Sharing out the kinetic energy in H₈⁷⁺ as a piece of the diamond lattice

Nuclei 1–8, each of charge 1, are fixed at (0,3,1), (1,0,2), (1,2,0), (1,4,2), (2,1,1), (3,2,2), (4,1,3) and (4,3,1), in units of 0.6/√3. An electron in ℝ³, at distances r₁, …, r₈ from them, has H = −½Δ − 1/r₁ − … − 1/r₈ in atomic units. How well do fragments of fewer than 8 nuclei bound its ground energy E from below?

Bounds are rounded outwards (lower ones down, upper ones up). Gaps, and the percentages of them closed, come from the printed bounds.

The point group is C₁, and no two sites are equivalent. The distances are
site | to 1 | to 2 | to 3 | to 4 | to 5 | to 6 | to 7 | to 8
1 | 0 | 1.15 | 0.6 | 0.6 | 0.980 | 1.15 | 1.70 | 1.39
2 | 1.15 | 0 | 0.980 | 1.39 | 0.6 | 0.980 | 1.15 | 1.51
3 | 0.6 | 0.980 | 0 | 0.980 | 0.6 | 0.980 | 1.51 | 1.15
4 | 0.6 | 1.39 | 0.980 | 0 | 1.15 | 0.980 | 1.51 | 1.15
5 | 0.980 | 0.6 | 0.6 | 1.15 | 0 | 0.6 | 0.980 | 0.980
6 | 1.15 | 0.980 | 0.980 | 0.980 | 0.6 | 0 | 0.6 | 0.6
7 | 1.70 | 1.15 | 1.51 | 1.51 | 0.980 | 0.6 | 0 | 0.980
8 | 1.39 | 1.51 | 1.15 | 1.15 | 0.980 | 0.6 | 0.980 | 0

If H is an average of Hamiltonians with charges on fewer sites, E is at least the average of their ground energies, since H's ground state is a trial state for each of these fragments. Single atoms do best with charge 8 each and the weights 1/8, 1/8, 1/8, 1/8, 1/8, 1/8, 1/8 and 1/8, which gives E ≥ −32. For more sites, a search with linear programs picks weights, and charges in steps of 0.5. Beyond pairs it skips some sets of sites, favouring the most spread out. Pairs are certified in spheroidal coordinates, larger fragments by Birman–Schwinger.

With nearest-neighbour pairs:
−½Δ − 3.5/r₁ − 5/r₃ (sites 0.6 apart) ≥ −18.83, weight 4/35
−½Δ − 3/r₁ − 5/r₄ (sites 0.6 apart) ≥ −17.81, weight 1/5
−½Δ − 5/r₂ − 3.5/r₅ (sites 0.6 apart) ≥ −18.83, weight 1/5
−½Δ − 5/r₃ − 3.5/r₅ (sites 0.6 apart) ≥ −18.83, weight 3/35
−½Δ − 2.5/r₆ − 5/r₇ (sites 0.6 apart) ≥ −16.85, weight 1/5
−½Δ − 2.5/r₆ − 5/r₈ (sites 0.6 apart) ≥ −16.85, weight 1/5
The charges add up: (4/35)(3.5) + (1/5)(3) = 1 on {1}; (1/5)(5) = 1 on {2}; (4/35)(5) + (3/35)(5) = 1 on {3}; (1/5)(5) = 1 on {4}; (1/5)(3.5) + (3/35)(3.5) = 1 on {5}; (1/5)(2.5) + (1/5)(2.5) = 1 on {6}; (1/5)(5) = 1 on {7}; (1/5)(5) = 1 on {8}. So E ≥ −(4/35)(18.83) − (1/5)(17.81) − (1/5)(18.83) − (3/35)(18.83) − (1/5)(16.85) − (1/5)(16.85) ≥ −17.84.

With all pairs:
−½Δ − 4/r₁ − 4/r₆ (sites 1.15 apart) ≥ −12.00, weight 1/4
−½Δ − 4/r₂ − 4/r₈ (sites 1.51 apart) ≥ −10.84, weight 1/4
−½Δ − 4/r₃ − 4/r₇ (sites 1.51 apart) ≥ −10.84, weight 1/4
−½Δ − 4/r₄ − 4/r₅ (sites 1.15 apart) ≥ −12.00, weight 1/4
The charges add up: (1/4)(4) = 1 on {1}; (1/4)(4) = 1 on {2}; (1/4)(4) = 1 on {3}; (1/4)(4) = 1 on {4}; (1/4)(4) = 1 on {5}; (1/4)(4) = 1 on {6}; (1/4)(4) = 1 on {7}; (1/4)(4) = 1 on {8}. So E ≥ −(1/4)(12.00) − (1/4)(10.84) − (1/4)(10.84) − (1/4)(12.00) ≥ −11.42.

With triples:
−½Δ − 3/r₁ − 2.5/r₂ − 3/r₆ (sites 1.15, 1.15, 0.980 apart) ≥ −10.52, weight 18908/253075
−½Δ − 2.5/r₁ − 2.5/r₂ − 3/r₈ (sites 1.15, 1.39, 1.51 apart) ≥ −8.45, weight 3842/50615
−½Δ − 3/r₁ − 2.5/r₅ − 3/r₇ (sites 0.980, 1.70, 0.980 apart) ≥ −9.95, weight 27562/253075
−½Δ − 3/r₁ − 2.5/r₇ − 2.5/r₈ (sites 1.70, 1.39, 0.980 apart) ≥ −8.52, weight 4376/50615
−½Δ − 2/r₂ − 2.5/r₃ − 2.5/r₆ (sites 0.980, 0.980, 0.980 apart) ≥ −8.68, weight 2806/10123
−½Δ − 2.5/r₂ − 2.5/r₃ − 3/r₆ ≥ −10.43, weight 6992/253075
−½Δ − 2.5/r₃ − 2.5/r₄ − 3/r₇ (sites 0.980, 1.51, 1.51 apart) ≥ −8.54, weight 24088/253075
−½Δ − 3/r₄ − 2.5/r₅ − 2.5/r₇ (sites 1.15, 1.51, 0.980 apart) ≥ −9.11, weight 3474/50615
−½Δ − 3/r₄ − 3/r₅ − 3/r₈ (sites 1.15, 1.15, 0.980 apart) ≥ −11.32, weight 9383/50615
The charges add up: (18908/253075)(3) + (3842/50615)(2.5) + (27562/253075)(3) + (4376/50615)(3) = 1 on {1}; (18908/253075)(2.5) + (3842/50615)(2.5) + (2806/10123)(2) + (6992/253075)(2.5) = 1 on {2}; (2806/10123)(2.5) + (6992/253075)(2.5) + (24088/253075)(2.5) = 1 on {3}; (24088/253075)(2.5) + (3474/50615)(3) + (9383/50615)(3) = 1 on {4}; (27562/253075)(2.5) + (3474/50615)(2.5) + (9383/50615)(3) = 1 on {5}; (18908/253075)(3) + (2806/10123)(2.5) + (6992/253075)(3) = 1 on {6}; (27562/253075)(3) + (4376/50615)(2.5) + (24088/253075)(3) + (3474/50615)(2.5) = 1 on {7}; (3842/50615)(3) + (4376/50615)(2.5) + (9383/50615)(3) = 1 on {8}. So E ≥ −(18908/253075)(10.52) − (3842/50615)(8.45) − (27562/253075)(9.95) − (4376/50615)(8.52) − (2806/10123)(8.68) − (6992/253075)(10.43) − (24088/253075)(8.54) − (3474/50615)(9.11) − (9383/50615)(11.32) ≥ −9.48.

With quadruples:
−½Δ − 2.5/r₁ − 2/r₅ − 2/r₇ − 2/r₈ (sites 0.980, 1.70, 1.39, 0.980, 0.980, 0.980 apart) ≥ −9.24, weight 2/5
−½Δ − 1.5/r₂ − 1.5/r₃ − 1.5/r₄ − 2/r₆ (sites 0.980, 1.39, 0.980, 0.980, 0.980, 0.980 apart) ≥ −7.10, weight 4/85
−½Δ − 2/r₂ − 2/r₃ − 1.5/r₄ − 2/r₆ ≥ −8.54, weight 24/85
−½Δ − 2/r₂ − 2/r₃ − 2/r₄ − 2/r₆ ≥ −9.15, weight 7/85
−½Δ − 2/r₂ − 2/r₃ − 2/r₄ − 2.5/r₆ ≥ −10.06, weight 6/85
−½Δ − 2.5/r₂ − 2.5/r₃ − 2/r₇ − 2.5/r₈ (sites 0.980, 1.15, 1.51, 1.51, 1.15, 0.980 apart) ≥ −10.30, weight 2/85
−½Δ − 2/r₄ − 2/r₅ − 1.5/r₇ − 1.5/r₈ (sites 1.15, 1.51, 1.15, 0.980, 0.980, 0.980 apart) ≥ −7.38, weight 6/85
−½Δ − 2.5/r₄ − 2.5/r₅ − 2/r₇ − 1.5/r₈ ≥ −9.54, weight 2/85
The charges add up: (2/5)(2.5) = 1 on {1}; (4/85)(1.5) + (24/85)(2) + (7/85)(2) + (6/85)(2) + (2/85)(2.5) = 1 on {2}; (4/85)(1.5) + (24/85)(2) + (7/85)(2) + (6/85)(2) + (2/85)(2.5) = 1 on {3}; (4/85)(1.5) + (24/85)(1.5) + (7/85)(2) + (6/85)(2) + (6/85)(2) + (2/85)(2.5) = 1 on {4}; (2/5)(2) + (6/85)(2) + (2/85)(2.5) = 1 on {5}; (4/85)(2) + (24/85)(2) + (7/85)(2) + (6/85)(2.5) = 1 on {6}; (2/5)(2) + (2/85)(2) + (6/85)(1.5) + (2/85)(2) = 1 on {7}; (2/5)(2) + (2/85)(2.5) + (6/85)(1.5) + (2/85)(1.5) = 1 on {8}. So E ≥ −(2/5)(9.24) − (4/85)(7.10) − (24/85)(8.54) − (7/85)(9.15) − (6/85)(10.06) − (2/85)(10.30) − (6/85)(7.38) − (2/85)(9.54) ≥ −8.90.

All 8 nuclei together, with 7 Sturmian shells each, give −8.566 ≤ E ≤ −8.550 in 2.3 s. Gaps are measured from −8.550.
fragments | site sets tried | lower | gap/(−E) | previous gap closed | added time
atoms | 8 | −32 | 274% | – | –
nearest-neighbour pairs | 7 | −17.84 | 109% | 60% | 0.4 s
all pairs | 28 | −11.42 | 34% | 69% | 0.7 s
triples | 14 | −9.48 | 11% | 68% | 49 s
quadruples | 12 | −8.90 | 4.1% | 62% | 69 s

By weight, the chosen pairs are 1.33 apart, against 1.03 over all 28 pairs. Searching again without one pair takes −11.42 to −11.72 for {2,8}, −11.72 for {4,5}, −11.55 for {1,6} and −11.55 for {3,7}. The pair bound lets each fragment choose its own state, with these uncertified moments:
state | ⟨−½Δ⟩ | ⟨1/r⟩ at 1 | ⟨1/r⟩ at 2 | ⟨1/r⟩ at 3 | ⟨1/r⟩ at 4 | ⟨1/r⟩ at 5 | ⟨1/r⟩ at 6 | ⟨1/r⟩ at 7 | ⟨1/r⟩ at 8
{1,6}, charges 4, 4 | 7.00 | 2.37 | – | – | – | – | 2.37 | – | –
{2,8}, charges 4, 4 | 7.35 | – | 2.27 | – | – | – | – | – | 2.27
{3,7}, charges 4, 4 | 7.35 | – | – | 2.27 | – | – | – | 2.27 | –
{4,5}, charges 4, 4 | 7.00 | – | – | – | 2.37 | 2.37 | – | – | –
all 8 | 2.4 | 1.23 | 1.23 | 1.48 | 1.15 | 1.82 | 1.74 | 1.08 | 1.20
On average they pay 7.18 of kinetic energy for 18.6 of attraction, where the real state pays 2.4 for 11.0.

The nuclei repel by at least 30.09, so the −17.84 from nearest-neighbour pairs, unlike the atoms' bound, puts this geometry above −0.5, the energy of hydrogen and 7 distant bare nuclei.